Exactly solvable pieces for the spin-1/2 Heisenberg model on the rhombohedral lattice, J = (1/3, 1)

Spins 1/2 sit on the infinite rhombohedral lattice (triangular layers in ABC stacking). Its 3D cell has one site (A), and A(1,−1,0) is A shifted by (1,−1,0) cells. Each cell's six bonds form two symmetry classes:
class 1, J₁ = 1/3: A–A(1,−1,0), A–A(1,0,1), A–A(0,1,1) (in a layer, making sheets)
class 2, J₂ = 1: A–A(1,0,0), A–A(0,1,0), A–A(0,0,1) (between layers, making a connected net)
H = Σ J Sᵢ·Sⱼ counts each bond once, with ħ = 1. Bound the ground-state energy per site, e.

Decimal bounds are rounded outwards (lower ones down, upper ones up). Gaps and percentages come from the printed numbers.

Let cₖ be the mean of ⟨S·S⟩ over class k. The classes have 3 and 3 bonds per site, so e = c₁ + 3c₂. An operator inequality on a small piece, averaged over its symmetry copies, constrains c₁ and c₂ in any state. Minimizing e under such constraints gives a lower bound. A piece's sites are numbered as listed, and a sum of spins shares its letter with its quantum number.

Single bonds allow −3/4 ≤ c₁, c₂ ≤ 1/4, so e ≥ −3, with the optimum c = (−3/4, −3/4).

Stars.
(a) On the six-arm star {A, A(1,0,0), A(−1,0,0), A(0,1,0), A(0,−1,0), A(0,0,1), A(0,0,−1)}, K = S₂+…+S₇ and T = S₁+K give S₁·K = (1/2)T(T+1) − (1/2)K(K+1) − 3/8, with minimum −2 at (K, T) = (3, 5/2) (next −3/2 at (2, 3/2), then −1 at (1, 1/2)). Its six bonds of class 2 give 6c₂ ≥ −2, which the last optimum's −9/2 violates.
(b) On the twelve-arm star {A, A(1,0,0), A(−1,0,0), A(0,1,0), A(0,−1,0), A(0,0,1), A(0,0,−1), A(1,−1,0), A(−1,1,0), A(1,0,1), A(−1,0,−1), A(0,1,1), A(0,−1,−1)}, K = S₂+…+S₁₃ and T = S₁+K give S₁·K = (1/2)T(T+1) − (1/2)K(K+1) − 3/8, with minimum −7/2 at (K, T) = (6, 11/2) (next −3 at (5, 9/2), then −5/2 at (4, 7/2)). Its six class-1 and six class-2 bonds give 6c₁ + 6c₂ ≥ −7/2, which the last optimum's −9 violates.
By (a) and (b), e = (1/3)(6c₂) + (1/6)(6c₁ + 6c₂) ≥ −2/3 − 7/12 = −5/4, now at c = (−1/4, −1/3).

Simplices.
(c) On the triangle {A, A(1,0,0), A(0,0,−1)}, T = S₁+S₂+S₃ gives S₁·S₂ + S₁·S₃ + S₂·S₃ = (1/2)T(T+1) − 9/8, with minimum −3/4 at T = 1/2 (next 3/4 at 3/2). Its bonds 2–3 (class 1) and 1–2, 1–3 (class 2) give c₁ + 2c₂ ≥ −3/4, which the last optimum's −11/12 violates.
By (a) and (c), e = (1/6)(6c₂) + (c₁ + 2c₂) ≥ −1/3 − 3/4 = −13/12, now at c = (−1/12, −1/3).

Complete multipartite pieces.
(d) On the square {A, A(1,1,0), A(1,0,0), A(0,1,0)} (opposite corners first), K = S₁+S₂, L = S₃+S₄ and T = K+L give K·L = (1/2)T(T+1) − (1/2)L(L+1) − (1/2)K(K+1), with minimum −2 at (K, L, T) = (1, 1, 0) (next −1 at (1, 1, 1)). Its four bonds of class 2 give 4c₂ ≥ −2, which the last optimum's −4/3 satisfies.
They gain nothing, as c = (−1/12, −1/3) still satisfies all 5 inequalities kept for these pieces. The others aren't listed here.

Pieces with weighted inner bonds.
(e) On the 7-site piece {A, A(1,0,0), A(0,1,0), A(0,0,−1), A(−1,0,0), A(0,−1,0), A(0,0,1)}, K = S₂+S₃+S₄, L = S₅+S₆+S₇, M = K+L and T = S₁+M give 3S₁·M + S₅·S₆ + S₅·S₇ + S₆·S₇ + S₂·S₃ + S₂·S₄ + S₃·S₄ = (3/2)T(T+1) − (3/2)M(M+1) + (1/2)L(L+1) + (1/2)K(K+1) − 27/8, with minimum −9/2 at (K, L, M, T) = (1/2, 1/2, 1, 1/2), (1/2, 3/2, 2, 3/2) and (3/2, 3/2, 3, 5/2) (next −3 at (1/2, 3/2, 1, 1/2) and (3/2, 3/2, 2, 3/2)), up to swapping like groups of sites. Its six class-1 and six class-2 bonds, counted with their weights, give 6c₁ + 18c₂ ≥ −9/2, which the last optimum's −13/2 violates.
By (e), e = (1/6)(6c₁ + 18c₂) ≥ −3/4, now at c = (1/4, −1/3).

Trial states give upper bounds.
Put A up, reversing with each step along the first, second or third axis. Then 0 of 3 and 3 of 3 bonds are antiparallel, so c = (1/4, −1/4) and e ≤ −1/2 = −0.5.
On each antiparallel bond, with i up and j down, now apply exp(−2iθ SˣᵢSʸⱼ), and write s = sin θ, u = cos θ. These gates commute, and a partner of spin S shortens a site's mean spin by u^(2S). Summing 2S over a site's partners gives m = 6. With g = uᵐ⁻¹, a gated bond's ⟨S·S⟩ is multiplied by gᵢgⱼ + s(gᵢ + gⱼ), and any other's by u^(2S) for each partner that its ends don't share:
  c₁ = (1/4)u⁸
  c₂ = −(1/4)u¹⁰ − (1/2)su⁵
At s = 0.22, c ≈ (0.20500, −0.29225) and e ≤ −0.6717.
Or isolate the braced square {A(0,1,0), A(0,0,1), A, A(0,1,1)}, repeated by (1,1,1), (1,−1,1) and (1,−1,−1). Rotation-averaged ground states make all other bonds vanish. On {A(0,1,0), A(0,0,1), A, A(0,1,1)}, K = S₁+S₂, L = S₃+S₄ and T = K+L give K·L + (1/3)S₃·S₄ = (1/2)T(T+1) − (1/3)L(L+1) − (1/2)K(K+1) − 1/4, with minimum −23/12 at (K, L, T) = (1, 1, 0). So e ≤ (−23/12)/4 = −23/48 < −0.4791.

Each row keeps the pieces above it, except in the last column. Gaps run from the exact fractions above to the −0.6717 of the gated state, relative to its magnitude.
pieces added | inequalities kept for these pieces (the strongest for each left side) | e ≥ | gap | e ≥ from these and single bonds
single bonds | 4 | −3.0000 | 347% | −3.0000
stars | 7 | −1.2500 | 86% | −1.2500
simplices | 3 | −1.0834 | 61% | −1.2500
complete multipartite pieces | 5 | −1.0834 | 61% | −1.5000
pieces with weighted inner bonds | 71 | −0.7500 | 12% | −0.7500
The last column also rests on:
  4c₁ + 4c₂ ≥ −2, from equal weights on the square pyramid {A(1,0,0), A, A(1,1,1), A(0,1,0), A(1,0,1)}
  for simplices, e = (1/2)(−c₁) + (3/2)(c₁ + 2c₂) ≥ −1/8 − 9/8 = −5/4
  for complete multipartite pieces, e = (1/2)(4c₂) + (1/4)(4c₁ + 4c₂) ≥ −1 − 1/2 = −3/2
Of the inequalities kept in all rows together, 80 aren't printed above, as no bound in the table needs them.

So −0.7500 ≤ e ≤ −0.6717. With e ≤ −0.6717, single bonds and the lettered inequalities force c₁ ≥ −0.540; −0.334 ≤ c₂ ≤ −0.044.

Varying J₁ alone also uses:
  15c₁ ≥ −13/4, from weights 2 (1–2, 1–3, 1–4, 1–5, 1–6, 1–7) and 1 (2–3, 4–5, 6–7) on the three-triangle windmill {A, A(1,−1,0), A(1,0,1), A(−1,1,0), A(0,1,1), A(−1,0,−1), A(0,−1,−1)}
The bound is then a broken line:
J₁ | optimal c | e ≥
0 to 1/3 | (1/4, −1/3) | −1 + (3/4)J₁
1/3 to 2 | (−13/60, −8/45) | −8/15 − (13/20)J₁